Thermal magnetization of the spin-½ transverse-field Ising antiferromagnet on the simple cubic lattice at T = 10

The infinite simple cubic lattice has a site at each integer (x,y,z). Bonds join sites that differ by (1,0,0), (0,1,0) or (0,0,1). Each site has Pauli matrices X, Y, Z, and H is the sum of XᵢXⱼ over bonds and −Zᵢ over sites. Bound ⟨Z₁⟩, where spin 1 is on the site at (0,0,0), in any equilibrium state at temperature T = 10 that has all of H's symmetries.

Bounds are rounded outwards (lower ones down, upper ones up), unless marked "about". Gaps come from the printed numbers.

In equilibrium no local operator a can lower the free energy, which gives the energy–entropy balance ⟨a†[H,a]⟩/T ≥ ⟨a†a⟩ ln(⟨a†a⟩/⟨aa†⟩). The right side is convex, and so at least its tangent (1 + t)⟨a†a⟩ − c⟨aa†⟩ whenever c ≥ eᵗ.

Number the nearby sites 2 = (1,0,0), 3 = (−1,0,0), 4 = (0,1,0), 5 = (0,−1,0), 6 = (0,0,1), 7 = (0,0,−1), 8 = (2,0,0), 9 = (1,1,0), 10 = (1,−1,0), 11 = (1,0,1), 12 = (1,0,−1). Then [H, X₁] = −2iY₁ and [H, Z₁] = −2iY₁X₂ − 2iY₁X₃ − 2iY₁X₄ − 2iY₁X₅ − 2iY₁X₆ − 2iY₁X₇, and so on. Symmetry, with complex conjugation, reduces the averages needed below to m₁ = ⟨Z₁⟩ and m₂ = ⟨X₁X₂⟩. Each inequality is scaled to whole numbers.

For a lower bound:
a = X₂ has ⟨a†a⟩ = 1, ⟨aa†⟩ = 1 and ⟨a†[H,a]⟩ = 2m₁, and with t = 0, c = 1 gives m₁ ≥ 0.
So m₁ ≥ 0.

For an upper bound:
a = X₂ − iY₂ has ⟨a†a⟩ = 2 + 2m₁, ⟨aa†⟩ = 2 − 2m₁ and ⟨a†[H,a]⟩ = 4 + 4m₁ − 12m₂, and with t = 1/2, c = 5/3 gives 11 − 89m₁ − 18m₂ ≥ 0.
As no m exceeds 1 in size, m₁ ≤ 29/89, about 0.326.

Imposing this for every a on k connected sites, at 12 equally spaced t up to ±0.55, with stationarity and positive density matrices on k + 1 sites, is a semidefinite program. Gaps are relative to the last interval's midpoint, 0.100.
k | shapes of k sites | unknown averages | m₁ ≥ | m₁ ≤ | gap | time
1 | 1 | 4 | 0.046 | 0.195 | 149% | 0.06 s
2 | 1 | 20 | 0.076 | 0.131 | 55% | 0.2 s
3 | 2 | 164 | 0.080 | 0.120 | 40% | 3 s

At k = 3, the range is [−0.956, 0.956] without the balance inequalities, [0.080, 0.208] with only the negative t, [0.073, 0.120] with only the positive t, and [0.079, 0.121] with four t up to ±0.45. Leaving out stationarity gives [0.079, 0.122]. At other temperatures, with the t spaced to suit, it is [0.023, 0.027] at T = 40, [0.045, 0.055] at T = 20, [0.121, 0.269] at T = 5 and [0.146, 0.502] at T = 5/2.